Using the spin of an open shell in a 2-RDM bound: 5 electrons in 6 orbitals of ScSH⁺ with its S–H bond stretched to 3.25 Å

ScSH⁺, with its S–H bond stretched from 1.34 to 3.25 Å. It lies in the xy plane. Bond lengths in Å: Sc–S 2.31. We keep 5 electrons in 6 atom-centred combinations of ROHF/def2-SVP orbitals of the doublet, and freeze the other 32. They are 1 = sd(Sc→S), 2 = sp(S→Sc), 3 = p(S→H), 4 = s(H), 5 = sd(Sc), 6 = dxz(Sc).

H = Σ h_pq E_pq + ½ Σ (pq|rs)(E_pq E_rs − δ_qr E_ps), where E_pq = a_p†a_q + b_p†b_q, and a and b annihilate up and down electrons. Our bounds are for this finite model, defined by these rounded integrals, with h_pq = h_qp, (pq|rs) = (qp|rs) = (rs|pq) and all others zero. Repulsion integrals under 2 were replaced by their mean field. All energies are in millihartree.
h11 = −1369, h22 = −2049, h33 = −1747, h44 = −1218, h55 = −1457, h66 = −1486, h12 = −259, h13 = −22, h14 = −14, h15 = 140, h23 = −31, h24 = 1, h25 = 61, h34 = −15, h35 = −25, h45 = −11
(11|11) = 324, (11|22) = 254, (11|33) = 206, (11|44) = 125, (11|55) = 351, (11|66) = 372, (22|22) = 555, (22|33) = 423, (22|44) = 159, (22|55) = 264, (22|66) = 264, (33|33) = 442, (33|44) = 182, (33|55) = 212, (33|66) = 214, (44|44) = 610, (44|55) = 128, (44|66) = 129, (55|55) = 427, (55|66) = 452, (66|66) = 553
(12|12) = 15, (13|13) = 6, (15|15) = 53, (16|16) = 10, (23|23) = 45, (25|25) = 6, (34|34) = 3, (35|35) = 2, (56|56) = 25
(11|12) = 4, (11|15) = −71, (11|25) = 8, (11|34) = 4, (22|12) = 45, (22|13) = 2, (22|14) = 2, (22|15) = −37, (22|23) = 4, (22|25) = −26, (22|34) = −7, (22|35) = 6, (22|45) = 2, (33|12) = 26, (33|13) = 3, (33|14) = 3, (33|15) = −16, (33|23) = 8, (33|25) = −12, (33|34) = −10, (33|35) = 5, (33|45) = 2, (44|12) = 7, (44|13) = 12, (44|15) = −2, (44|23) = 10, (44|24) = 3, (44|34) = −22, (44|35) = 6, (44|45) = 4, (55|12) = 6, (55|15) = −92, (55|25) = 15, (55|34) = 5, (66|12) = 3, (66|15) = −98, (66|25) = 19, (66|34) = 6
(12|25) = −4, (13|23) = 9, (13|35) = 2, (14|23) = 2, (15|23) = 2, (15|25) = −5, (16|56) = −3, (23|25) = 2, (26|56) = 3

How cheaply can we narrow the window on the energy E of the lowest doublet, and how much comes from its spin alone? The variational 2-RDM (two-electron reduced density matrix) lower bound, or bootstrap, is a semidefinite program. Its unknowns are the one- and two-body moments (expectation values), and it minimizes ⟨H⟩ under conditions that the true state meets. The moments that it finds, the minimizer, need not be those of any state. They can be taken real, and averaged over spin rotations and the changes of orbitals' signs that leave H unchanged. For an open shell, averaging over rotations makes the program smaller but the bound weaker. We start with the sum rules ⟨N⟩ = 5, ⟨E_pq N⟩ = 5⟨E_pq⟩ and ⟨S²⟩ = ¾, and with ⟨O†O⟩ ≥ 0 for every O that removes two electrons (the P condition), adds two (Q) or moves one (G). Our plan from the start is to take the state with Sz = S in place of the average over rotations. In the first step we compare that with some cheap conditions, and then we set a target for the gap. At each later step we try further conditions, going on to larger ones, up to a limit, if none gains much. We shortlist them by their results, and from that list keep the cheapest that meets the target, or else the cheapest that gains at least nine tenths as much as the best.

For orbital 1, say, α1 = a1†a1, β1 = b1†b1, α1′ = 1 − α1, n1 = E11, m1 = 2 − n1, q1 = n1 − 1, S1 is its spin, and s1 projects on single occupation. A configuration lists the number of electrons in each orbital. The upper bound comes from a trial state, here the lowest doublet eigenvector, at −6022.952. Its main configurations, with their weights rounded down, are 021101 61.2%, 111101 30.4%, 201101 2.2%, 020201 1.3%, 022001 1.3%, 011111 1.0%. Numbers are computed in floating point unless they are called proved. Proved bounds are rounded outwards. Unproved energies and gains can be off by 1 in their last digit, as we round them so that they add up. Working uses the printed numbers, an expectation value given without working uses the unrounded moments, and a 0 may be a small number rounded.

Step 1. P, Q and G give −6024.654, which leaves a gap of 1.702. We show a few of the moments, rounded, in units of 10⁻⁴. We mostly pick ones that differ a lot from the trial state's, or that a test below depends on.
moment | meaning | trial state | minimizer
q4q6 | excess electrons in s(H) times excess electrons in dxz(Sc) | 0 | 6
S1·S2 | spin correlation of sd(Sc→S) and sp(S→Sc) | −2378 | −2485
S1·S3 | spin correlation of sd(Sc→S) and p(S→H) | −120 | −187
S3·S6 | spin correlation of p(S→H) and dxz(Sc) | −104 | −1601
S4·S6 | spin correlation of s(H) and dxz(Sc) | 99 | 1583
E43 | an electron from p(S→H) to s(H) | 3949 | 3959
E51 | an electron from sd(Sc→S) to sd(Sc) | −669 | −699
Against the trial state, the minimizer changes the terms of H that move no electrons by −0.19. Among the others, it saves most on moving an electron from p(S→H) to s(H) (−0.44), then an electron from sd(Sc→S) to sd(Sc) (−0.39), then a pair from sp(S→Sc) to sd(Sc→S) (−0.27).

In this step we search separately for inequalities that involve the total spin, and reserve up to two numbered tests for them, even if other kinds of test promise more. To find the other numbered tests, we scan thousands of simple inequalities and equations at the minimizer, and pick a few that it breaks, favouring short ones with a large estimated gain. For contrast, we sometimes add one that it meets.

(1) Let T = S1 + S2, the spin of sd(Sc→S) and sp(S→Sc), and R = S − T. They must couple to spin ½, so T·S = ½(S² + T² − R²) is 0 if T² = 0, and otherwise has these ranges: T² = ¾, −¼ to ¾; T² = 2, −½ to 1. So T² + 3 T·S ≥ 0.
⟨T²⟩ = ⟨¾ s1 + ¾ s2 + 2 S1·S2⟩ = 126
⟨T·R⟩ = ⟨S1·S3 + S1·S4 + S1·S5 + S1·S6 + S2·S3 + S2·S4 + S2·S5 + S2·S6⟩ = −153
With T·S = T² + T·R, ⟨T² + 3 T·S⟩ = ⟨4 T² + 3 T·R⟩ = 4(126) + 3(−153) = 45, so it holds. The trial state gives 132.

Erdahl's T1 condition is ⟨O†O + OO†⟩ ≥ 0 for any sum O of products of three annihilators. The three-body terms cancel.
(2) This tests the amplitude for moving an electron from sp(S→Sc) to sd(Sc) with the T1 operators u = a1a2a3, v = a1a2a4 and w = a1a3a5, writing (u,v) for ⟨u†v + vu†⟩.
(u,u) = ⟨α1α2α3 + α1′α2′α3′⟩ = ⟨¼ n1 + ¼ m2 − ¼ n1m2 + ¼ n1q3 − ¼ m2q3 + ⅓ S1·S2 + ⅓ S1·S3 + ⅓ S2·S3⟩ = 40
(v,v) = ⟨α1α2α4 + α1′α2′α4′⟩ = ⟨¼ n1 + ¼ m2 − ¼ n1m2 + ¼ n1q4 − ¼ m2q4 + ⅓ S1·S2 + ⅓ S1·S4 + ⅓ S2·S4⟩ = 22
(w,w) = ⟨α1α3α5 + α1′α3′α5′⟩ = ⟨½ − ¼ n1 − ½ q3 − ¼ n5 + ¼ n1q3 + ¼ n1n5 + ¼ q3n5 + ⅓ S1·S3 + ⅓ S1·S5 + ⅓ S3·S5⟩ = 3941
(u,v) = ⟨a4†a3α1 − a4†a3α2′⟩ = ⟨⅙ E43n1 − ⅙ E43m2 − ⅙ E13E41 − ⅙ E42E23⟩ = 6
(u,w) = ⟨a5†a2 − a5†a2α1 − a5†a2α3⟩ = ⟨⅓ E52 − ⅙ E52n1 − ⅙ E52q3 + ⅙ E12E51 + ⅙ E32E53⟩ = −423
(v,w) = ⟨a3†a5†a4a2⟩ = ⟨⅙ E32E54 − ⅙ E52E34⟩ = −9
For O = 19u − 3v + 2w, (O,O) = 361(40) + 9(22) + 4(3941) − 114(6) + 76(−423) − 12(−9) = −2322, which is impossible. The trial state gives 649. Mixing in 2322/2971 ≈ 78% of the trial state would repair it, so alone it can close at most that much of the gap.

T2 is like T1, but for products of a creator followed by two annihilators.
(3) This tests the spins and occupations of p(S→H), s(H) and dxz(Sc) with the T2 operators u = a6†a3a4, v = b6†a3b4 and w = b6†b3a4.
(u,u) = ⟨α3α4α6′ + α3′α4′α6⟩ = ⟨¼ + ¼ q3q4 − ¼ q3q6 − ¼ q4q6 + ⅓ S3·S4 − ⅓ S3·S6 − ⅓ S4·S6⟩ = 2500 + ¼(−413) − ¼(−10) − ¼(6) + ⅓(−7067) − ⅓(−1601) − ⅓(1583) ≈ 48
(v,v) = ⟨α3β4β6′ + α3′β4′β6⟩ = ⟨¼ + ¼ q3q4 − ¼ q3q6 − ¼ q4q6 − ⅓ S3·S4 + ⅓ S3·S6 − ⅓ S4·S6⟩ = 2500 + ¼(−413) − ¼(−10) − ¼(6) − ⅓(−7067) + ⅓(−1601) − ⅓(1583) ≈ 3692
(w,w) = ⟨β3α4β6′ + β3′α4′β6⟩ = ⟨¼ + ¼ q3q4 − ¼ q3q6 − ¼ q4q6 − ⅓ S3·S4 − ⅓ S3·S6 + ⅓ S4·S6⟩ = 2500 + ¼(−413) − ¼(−10) − ¼(6) − ⅓(−7067) − ⅓(−1601) + ⅓(1583) ≈ 5815
(u,v) = ⟨a4†b6†b4a6⟩ = ⟨−⅔ S4·S6⟩ = −⅔(1583) ≈ −1055
(u,w) = ⟨a3†b6†b3a6⟩ = ⟨−⅔ S3·S6⟩ = −⅔(−1601) ≈ 1067
(v,w) = ⟨−a3†b4†b3a4⟩ = ⟨⅔ S3·S4⟩ = ⅔(−7067) ≈ −4711
For O = 5u + 3v + 2w, (O,O) = 25(48) + 9(3692) + 4(5815) + 30(−1055) + 20(1067) + 12(−4711) = −9154, which is impossible. The trial state gives 4556.

T2′ extends T2 by letting each of its two squares add its own single annihilators, on any of the same orbitals, to O. Braces limit O to some orbitals. Three sets in braces give the orbitals for each of O's three factors. Doublet or quartet limits O to that spin.
A condition's cost is its number of Lagrange multipliers: one for an equation or inequality, and r(r + 1)/2 for each spin block with r rows, which makes 2034 for P, Q and G. Its least eigenvalue is that of its matrix at the current minimizer, in the moments' units, with a row for each distinct product of operators. Its gain is the rise in the bound when we add it and solve again.
Instead of averaging over rotations, we can take the member |ψ⟩ of the multiplet with Sz = S. Its up and down moments are then separate unknowns, the sum rules say that N↑ − 3, N↓ − 2 and S₊ = Σ a_p†b_p annihilate it, and each block has one change in Sz instead of one spin.
To search for good orbitals for a type of condition, we estimate the gains of many choices, solve with up to three of the most promising, and list the best. Other candidates may just take the orbitals of a numbered test. In all we solve with 11 conditions, and list 7.
condition | cost | least eigenvalue | gain
(1) alone | 1 | – | 0.000
(2) alone | 1 | – | 0.108
(3) with any coefficients | 6 | −292 | 0.012
T2′ on {1,3,4}†{3,4}{3,4} | 177 | −7.3 | 0.029
T1 on {1,2,3,4} | 220 | −24 | 0.363
quartet T2 on {1,2,3,5} | 300 | −11 | 0.214
P, Q and G for Sz = S | 5772 | – | 0.403
Taking Sz = S gains most in this table, but we put a low cap on the others' cost. Adding all of T1 instead would gain 0.730 at a cost of 2695. As planned, we take Sz = S from now on, and the gap falls to 1.299. We set a target of 0.2.

Step 2.
moment | meaning | trial state | minimizer
n5q6 | electrons in sd(Sc) times excess electrons in dxz(Sc) | 0 | −64
α3 − β3 | spin density of p(S→H) | −136 | 149
α4 − β4 | spin density of s(H) | 134 | −101
S4·S6 | spin correlation of s(H) and dxz(Sc) | 99 | −103
E43 | an electron from p(S→H) to s(H) | 3949 | 3965

The negative eigenvalues of the whole T1 matrix, over spin orbitals, add up to −347 in those units, with most weight on products of the orbitals 124 (14%), 125 (8%), 123 (7%) and 233 (7%). Those of T2 add up to −1563, led by 3†12 (4%), 2†23 (3%), 1†12 (3%) and 2†24 (3%).

(4) This tests the amplitude for moving an electron from sp(S→Sc) to sd(Sc) with the T1 operators u = a3a5a6, v = a4a5a6 and w = a2a3a6.
(u,u) = ⟨α3α5α6 + α3′α5′α6′⟩ = ⟨1 − α3 − α5 − α6 + α3α5 + α3α6 + α5α6⟩ = 21
(v,v) = ⟨α4α5α6 + α4′α5′α6′⟩ = ⟨1 − α4 − α5 − α6 + α4α5 + α4α6 + α5α6⟩ = 43
(w,w) = ⟨α2α3α6 + α2′α3′α6′⟩ = ⟨α2′ − α2′α3 − α2′α6 + α3α6⟩ = 4082
(u,v) = ⟨−a4†a3 + a4†a3α5 + a4†a3α6⟩ = −4
(u,w) = ⟨a5†a2 − a5†a2α3 − a5†a2α6⟩ = 303
(v,w) = ⟨a4†a5†a3a2⟩ = 157
For O = 11u + 4v − w, (O,O) = 121(21) + 16(43) + 4082 + 88(−4) − 22(303) − 8(157) = −963, which is impossible. The trial state gives 503.

We can ask that a few orbitals have a positive reduced density matrix, with only the electron numbers and spins that the other orbitals can complete. Its higher moments are new unknowns, shared with any other condition on those orbitals. Spin-resolved P, Q and G count only the part of O|ψ⟩ whose spin equals its Sz = M ≥ 0. With O′ = [S₊, O] and O″ = [S₊, O′], its squared norm is ⟨O†O⟩ − ⟨O′†O′⟩/(2M + 2) + ⟨O″†O″⟩/(2(2M + 2)(2M + 3)). The quadrupole sum rules say that all two-body operators of spin 2 have zero expectation in a doublet.
We solve with 17 conditions, and list 12.
condition | cost | least eigenvalue | gain
density matrix of {1,2} | 26 | – | 0.000
T1 on {2,3,4} | 92 | −8.0 | 0.028
quadrupole sum rules | 120 | – | 0.039
T1 on {6}{2,5}{3,4} | 176 | −7.1 | 0.040
T2′ on {1,2} | 216 | 5.8 | 0.000
T2′ on {1,3,4}†{3,4}{3,4} | 474 | −8.1 | 0.020
T1 on {1,2,3,4} | 620 | −16 | 0.260
spin-resolved Q | 786 | −2.9 | 0.017
spin-resolved P | 786 | −4.7 | 0.010
density matrices of {1,2,3}, {1,2,5}, {1,3,4} and {2,3,4} | 872 | – | 0.541
T2 on {1,2,3}†{3,4}{1,3,4} | 1212 | −14 | 0.112
spin-resolved G | 3294 | −5.8 | 0.049
We keep the density matrices of {1,2,3}, {1,2,5}, {1,3,4} and {2,3,4}, and the gap falls to 0.758.

Step 3.
moment | meaning | trial state | minimizer
α3 − β3 | spin density of p(S→H) | −136 | 111
α4 − β4 | spin density of s(H) | 134 | −30
S3·S6 | spin correlation of p(S→H) and dxz(Sc) | −104 | 50
S4·S6 | spin correlation of s(H) and dxz(Sc) | 99 | −79
E51 | an electron from sd(Sc→S) to sd(Sc) | −669 | −701

The negative eigenvalues of T1 add up to −223, led by 125 (13%), 124 (12%), 123 (12%) and 234 (5%). Those of T2 add up to −842, led by 2†23 (4%), 3†12 (4%), 2†24 (4%) and 4†12 (4%).

(5) This tests the amplitude for moving an electron from sp(S→Sc) to sd(Sc) with the T2 operators u = b4†a5a6, v = b3†a5a6, w = b4†a2a6 and x = b3†a3a6.
(u,u) = ⟨β4′α5α6 + β4α5′α6′⟩ = ⟨β4 − β4α5 − β4α6 + α5α6⟩ = 47
(v,v) = ⟨β3′α5α6 + β3α5′α6′⟩ = ⟨β3 − β3α5 − β3α6 + α5α6⟩ = 53
(w,w) = ⟨α2β4′α6 + α2′β4α6′⟩ = ⟨α6 + α2′β4 − α2′α6 − β4α6⟩ = 3893
(x,x) = ⟨α3β3′α6 + α3′β3α6′⟩ = ⟨β3 − α3β3 + α3α6 − β3α6⟩ = 4806
(u,v) = ⟨b4†b3 − b4†b3α5 − b4†b3α6⟩ = −8
(u,w) = ⟨−a5†a2β4 + a5†a2α6⟩ = −398
(u,x) = ⟨−a5†b3†b4a3⟩ = −172
(v,w) = ⟨−a5†b4†b3a2⟩ = 163
(v,x) = ⟨−a5†a3β3 + a5†a3α6⟩ = 280
(w,x) = ⟨−a3†b4†b3a2⟩ = 20
For O = 17u − 8v + 2w + x, (O,O) = 289(47) + 64(53) + 4(3893) + 4806 − 272(−8) + 68(−398) + 34(−172) − 32(163) − 16(280) + 4(20) = −2999, which is impossible. The trial state gives 1628. So alone it can close at most 2999/4627 ≈ 65% of the gap.

We solve with 15 conditions, and list 12.
condition | cost | least eigenvalue | gain
(5) alone | 1 | – | 0.007
(5) with any coefficients | 10 | −8.3 | 0.007
quadrupole sum rules | 120 | – | 0.018
T2′ on {1,2} | 216 | 8.4 | 0.000
density matrix of {1,2,4} | 218 | – | 0.100
T2′ on {1,2}†{4}{3,4} | 278 | −3.2 | 0.008
T1 on {1,2,3,4} | 620 | −7.1 | 0.070
spin-resolved P | 786 | −2.4 | 0.006
spin-resolved Q | 786 | −1.7 | 0.012
density matrices of {1,2,4}, {1,2,6}, {1,3,5} and {3,4,5} | 872 | – | 0.139
T1 on {1,2}{3,4}{1,2,3,4,5} | 1128 | −14 | 0.216
spin-resolved G | 3294 | −3.7 | 0.028
We keep T1 on {1,2}{3,4}{1,2,3,4,5}, and the gap falls to 0.542.

Step 4.
moment | meaning | trial state | minimizer
α3 − β3 | spin density of p(S→H) | −136 | 140
α4 − β4 | spin density of s(H) | 134 | −81
S3·S6 | spin correlation of p(S→H) and dxz(Sc) | −104 | 82
S4·S6 | spin correlation of s(H) and dxz(Sc) | 99 | −102
E51 | an electron from sd(Sc→S) to sd(Sc) | −669 | −696
Against the trial state, the minimizer changes the terms of H that move no electrons by +0.13. Among the others, it saves most on moving an electron from sd(Sc→S) to sd(Sc) (−0.34), then a pair from sd(Sc→S) to sd(Sc) (−0.14).

The negative eigenvalues of T1 add up to −126, led by 125 (18%), 234 (6%), 123 (6%) and 346 (5%). Those of T2 add up to −514, led by 1†12 (4%), 5†34 (4%), 2†23 (3%) and 5†12 (3%).

We solve with 21 conditions, and list 12. From a long list like this one we also drop some at random, but never the best of all.
condition | cost | least eigenvalue | gain
quadrupole sum rules | 120 | – | 0.031
density matrix of {1,2,6} | 218 | – | 0.055
T1 on {1,2,3,4} | 620 | −3.5 | 0.018
spin-resolved P | 786 | −2.4 | 0.006
spin-resolved Q | 786 | −2.3 | 0.004
density matrices of {1,2,4}, {1,2,6}, {1,3,5} and {3,4,5} | 872 | – | 0.115
T1 on {1,2,3,4,5} | 2660 | −16 | 0.108
T2′ on {1,2,3,4}†{3,4}{1,3,4} | 2912 | −2.5 | 0.008
spin-resolved G | 3294 | −3.6 | 0.022
T2′ on {2,3,4,5}†{3,4}{2,3,4,5} | 6272 | −8.3 | 0.006
all of T1 | 8610 | −16 | 0.109
T2 on {1,2,3,4,5}†{1,2,3,4}{1,2,4,5} | 29940 | −17 | 0.171
The last addition has raised the gain of the quadrupole sum rules from 0.018 to 0.031. We keep T2 on {1,2,3,4,5}†{1,2,3,4}{1,2,4,5}, and the gap falls to 0.371.

Step 5. The unit is now 10⁻⁵.
moment | meaning | trial state | minimizer
s6 | dxz(Sc) singly occupied | 100000 | 99296
α3 − β3 | spin density of p(S→H) | −1361 | −158
α6 − β6 | spin density of dxz(Sc) | 99957 | 98683
S4·S6 | spin correlation of s(H) and dxz(Sc) | 994 | 209
E51 | an electron from sd(Sc→S) to sd(Sc) | −6691 | −6919

The negative eigenvalues of T2 add up to −632, led by 6†26 (12%), 1†12 (11%), 6†16 (10%) and 2†12 (5%).

(6) In a doublet, the spins of sd(Sc→S) and sp(S→Sc) are correlated equally along every axis, since 3 S1z S2z − S1·S2 has spin 2, which can't couple ½ to ½.
⟨3 S1z S2z − S1·S2⟩ = ⟨−½ α1α2′ + ½ β1α2′ + ½ α1β2′ + a1†b2†b1a2 − ½ β1β2′⟩ = −½(19066) + ½(2435) + ½(2476) + 15946 − ½(17763) = −13, which is impossible.

We solve with 9 conditions, and list 8.
condition | cost | least eigenvalue | gain
quadrupole sum rules | 120 | – | 0.021
density matrix of {1,2,4} | 218 | – | 0.069
spin-resolved Q | 786 | −5.7 | 0.001
spin-resolved P | 786 | −12 | 0.004
density matrices of {1,2,4}, {1,2,6}, {1,3,5} and {3,4,5} | 872 | – | 0.078
spin-resolved G | 3294 | −15 | 0.013
T2′ on {1,2,3,4,5} | 36960 | −78 | 0.332
T2′ on {2,3,4,5,6}†{1,2,5}{2,3,4,5,6} | 44666 | −159 | 0.321
We keep T2′ on {1,2,3,4,5}, and the gap falls to 0.039.

That meets the target. All three spin-resolved conditions and the quadrupole sum rules, in place of our additions, would leave 1.182. Leaving out each addition in turn would lose 0.006, 0.000, 0.000 and 0.332. So T2 on {1,2,3,4,5}†{1,2,3,4}{1,2,4,5}, the costliest that the target can spare, could now be dropped, which would save 29940 and leave a gap of 0.039. For comparison, P, Q and G for Sz = S would leave 0.760 with all of T1 at a cost of 8610, or 0.021 with all of T2′ at a cost of 109632.

For the conditions that we kept, the Lagrange multipliers write H as a constant plus terms with nonnegative expectation values (a sum-of-squares certificate, too long to print). Rounding them and the trial state, checking in exact arithmetic and rounding the result outwards proves −6022.992 ≤ E ≤ −6022.952.
Evaluating the certificate in the trial state shows where the remaining gap is, rounded so as to add up: 0.002 in P, 0.001 in Q, 0.005 in G, 0.001 in the density matrices of {1,2,3}, {1,2,5}, {1,3,4} and {2,3,4} and 0.030 in T2′ on {1,2,3,4,5}. The other conditions have under 0.001 each.